Lowest level of a polyomino of 18 squares with repulsive and attractive walls

· A B C · ·
· D E F G ·
· H I J K L
· M N O · ·
P Q R · · ·

In the union of these 18 unit squares, a particle has the energy ∫|∇ψ|² + ∮αψ², so that ∂ψ/∂n + αψ = 0 on the boundary. Here α = −0.5 along the left of P; and α = 1 on every other wall. Bound the lowest eigenvalue λ, in the continuum, and decide its sign. Which shared edges matter most to the lower bound?

Bounds are rounded outwards (lower ones down, upper ones up). Gaps and losses come from the printed numbers.

A constant ψ gives λ ≤ (1×21 − 0.5×1)/18 = 41/36. Along a straight run of squares, the energy per unit probability is at least the lowest level of an interval with the same length and end coefficients.

direction | runs | length | α at the ends | level ≥
along x | ABC, MNO | 3 | 1, 1 | 0.4340
along x | DEFG | 4 | 1, 1 | 0.2899
along x | HIJKL | 5 | 1, 1 | 0.2087
along x | PQR | 3 | −0.5, 1 | −0.2312
along y | ADHMQ, BEINR | 5 | 1, 1 | 0.2087
along y | CFJO | 4 | 1, 1 | 0.2899
along y | GK | 2 | 1, 1 | 0.7401
along y | L, P | 1 | 1, 1 | 1.7070

No square's two runs are cheaper than Q's, so slicing gives λ ≥ −0.0225.

From above, try a piecewise bilinear ψ with these corner values:

 ·  5  9  9  5  ·  ·
 ·  9 16 17 11  5  ·
 · 11 19 20 15  7  2
 · 10 18 18 11  5  2
 5  8 13 10  6  ·  ·
 6  5  6  4  ·  ·  ·

Summed over A to R, ∫|∇ψ|² = (372 + 340 + 448 + 376 + 60 + 256 + 352 + 390 + 16 + 274 + 352 + 106 + 336 + 276 + 444 + 28 + 220 + 292)/6 = 823 and ∫ψ² = (3606 + 6022 + 4192 + 6994 + 11694 + 9058 + 3424 + 7764 + 12664 + 9352 + 3424 + 628 + 5568 + 7968 + 4776 + 1306 + 2410 + 2596)/36 = 5747/2. The integral of ψ² is 91/3 where α = −0.5 and 3364/3 where α = 1. So λ ≤ 11575/17241 ≤ 0.6714.

Hersch's method gives each shared edge its own number p, and adds p∫ψ² over that edge to the energy on one side and −p∫ψ² on the other, which changes nothing in total. Each square then separates into intervals with these Robin coefficients at their ends (α at walls), and λ is at least the lowest square's level. The table gives each interval's two coefficients and its ground state, with rounded constants and coordinates measured within the square, and adds up the exact levels, each rounded down.

square | x ends: ground state | y ends: ground state | level ≥
A | (1, −0.256): sin(0.624x + 0.56) | (−0.35, 1): sin(0.496(1−y) + 0.46) | 0.3889 + 0.2458 = 0.6347
B | (0.256, 0.154): cos(0.628x − 0.39) | (−0.353, 1): sin(0.491(1−y) + 0.46) | 0.3940 + 0.2411 = 0.6351
C | (−0.154, 1): cos(0.732x + 0.21) | (−0.441, 1): sin(0.315(1−y) + 0.31) | 0.5353 + 0.0993 = 0.6346
D | (1, −0.254): sin(0.626x + 0.56) | (−0.062, 0.35): cos(0.493y + 0.13) | 0.3919 + 0.2426 = 0.6345
E | (0.254, 0.139): cos(0.614x − 0.39) | (−0.052, 0.353): cos(0.506y + 0.10) | 0.3775 + 0.2564 = 0.6339
F | (−0.139, 0.548): cos(0.541x + 0.25) | (−0.036, 0.441): cos(0.585y + 0.061) | 0.2921 + 0.3418 = 0.6339
G | (−0.548, 1): sinh(0.289(1−x) + 0.30) | (−0.017, 1): cos(0.848y + 0.020) | −0.0835 + 0.7184 = 0.6349
H | (1, −0.237): sin(0.646x + 0.57) | (0.162, 0.062): cos(0.466y − 0.33) | 0.4168 + 0.2175 = 0.6343
I | (0.237, 0.157): cos(0.616x − 0.37) | (0.214, 0.052): cos(0.504y − 0.40) | 0.3799 + 0.2541 = 0.6340
J | (−0.157, 0.579): cos(0.538x + 0.28) | (0.341, 0.036): cos(0.587y − 0.53) | 0.2895 + 0.3449 = 0.6344
K | (−0.579, 1.031): sinh(0.355(1−x) + 0.36) | (1, 0.017): cos(0.873y − 0.85) | −0.1262 + 0.7616 = 0.6354
L | (−1.031, 1): cosh(1.04(1−x) + 2.0) | (1, 1): cos(1.31y − 0.65) | −1.0724 + 1.7070 = 0.6346
M | (1, −0.155): cos(0.731x − 0.94) | (0.32, −0.162): cos(0.318y − 0.79) | 0.5339 + 0.1008 = 0.6347
N | (0.155, 0.265): cos(0.635x − 0.24) | (0.605, −0.214): cos(0.481y − 0.90) | 0.4030 + 0.2309 = 0.6339
O | (−0.265, 1): sin(0.613(1−x) + 0.55) | (1, −0.341): sin(0.510y + 0.47) | 0.3755 + 0.2598 = 0.6353
P | (−0.5, −0.486): cosh(1.04(1−x) − 0.51) | (1, 1): cos(1.31y − 0.65) | −1.0727 + 1.7070 = 0.6343
Q | (0.486, −0.064): cos(0.585x − 0.69) | (1, −0.32): sin(0.541y + 0.50) | 0.3416 + 0.2923 = 0.6339
R | (0.064, 1): cos(0.906x − 0.071) | (1, −0.605): sinh(0.431y + 0.46) | 0.8199 − 0.1859 = 0.6340

Hence λ ≥ 0.6339, set by E, F, N and Q. Subdividing tightens this. Each row below uses the optimal p on its grid for the lower bound, and Rayleigh–Ritz with piecewise biquadratic functions for the upper one. The best trial state's kinetic energy is 0.286. Graded parts grow as 1:3:5:… from both ends.

parts per side | numbers p | functions | lower | upper | gap/kinetic energy | time
1 | 25 | 95 | 0.6344 | 0.6391 | 1.6% | 10 ms
2 equal | 122 | 333 | 0.6370 | 0.6387 | 0.59% | 20 ms
4 graded | 532 | 1241 | 0.63806 | 0.63856 | 0.17% | 50 ms
8 graded | 2216 | 4785 | 0.63840 | 0.63854 | 0.049% | 0.2 s
16 graded | 9040 | 18785 | 0.638501 | 0.638535 | 0.012% | 1.2 s

The attraction is too weak to pull λ below zero, which the printed certificate is the first to prove.

The undivided squares give 0.6344 with optimal p. Here one edge at a time is held at p = 0, a plain Neumann cut, and the others are re-optimized.

edge | size of its best p | λ ≥ | loss
J–K | 0.58 | 0.6023 | 0.0321
N–R | 0.60 | 0.6048 | 0.0296
F–G | 0.55 | 0.6065 | 0.0279
K–L | 1.03 | 0.6075 | 0.0269
C–F | 0.44 | 0.6139 | 0.0205
B–E | 0.35 | 0.6189 | 0.0155
J–O | 0.34 | 0.6195 | 0.0149
P–Q | 0.49 | 0.6199 | 0.0145
A–D | 0.35 | 0.6239 | 0.0105
D–E | 0.25 | 0.6251 | 0.0093
H–I | 0.24 | 0.6252 | 0.0092
N–O | 0.26 | 0.6257 | 0.0087
M–Q | 0.32 | 0.6263 | 0.0081
I–N | 0.21 | 0.6268 | 0.0076

No other edge costs more than the last row. The largest p, 1.03 at K–L, isn't the most needed: its two squares hold 3.8% of the best trial state, and those of J–K hold 12%.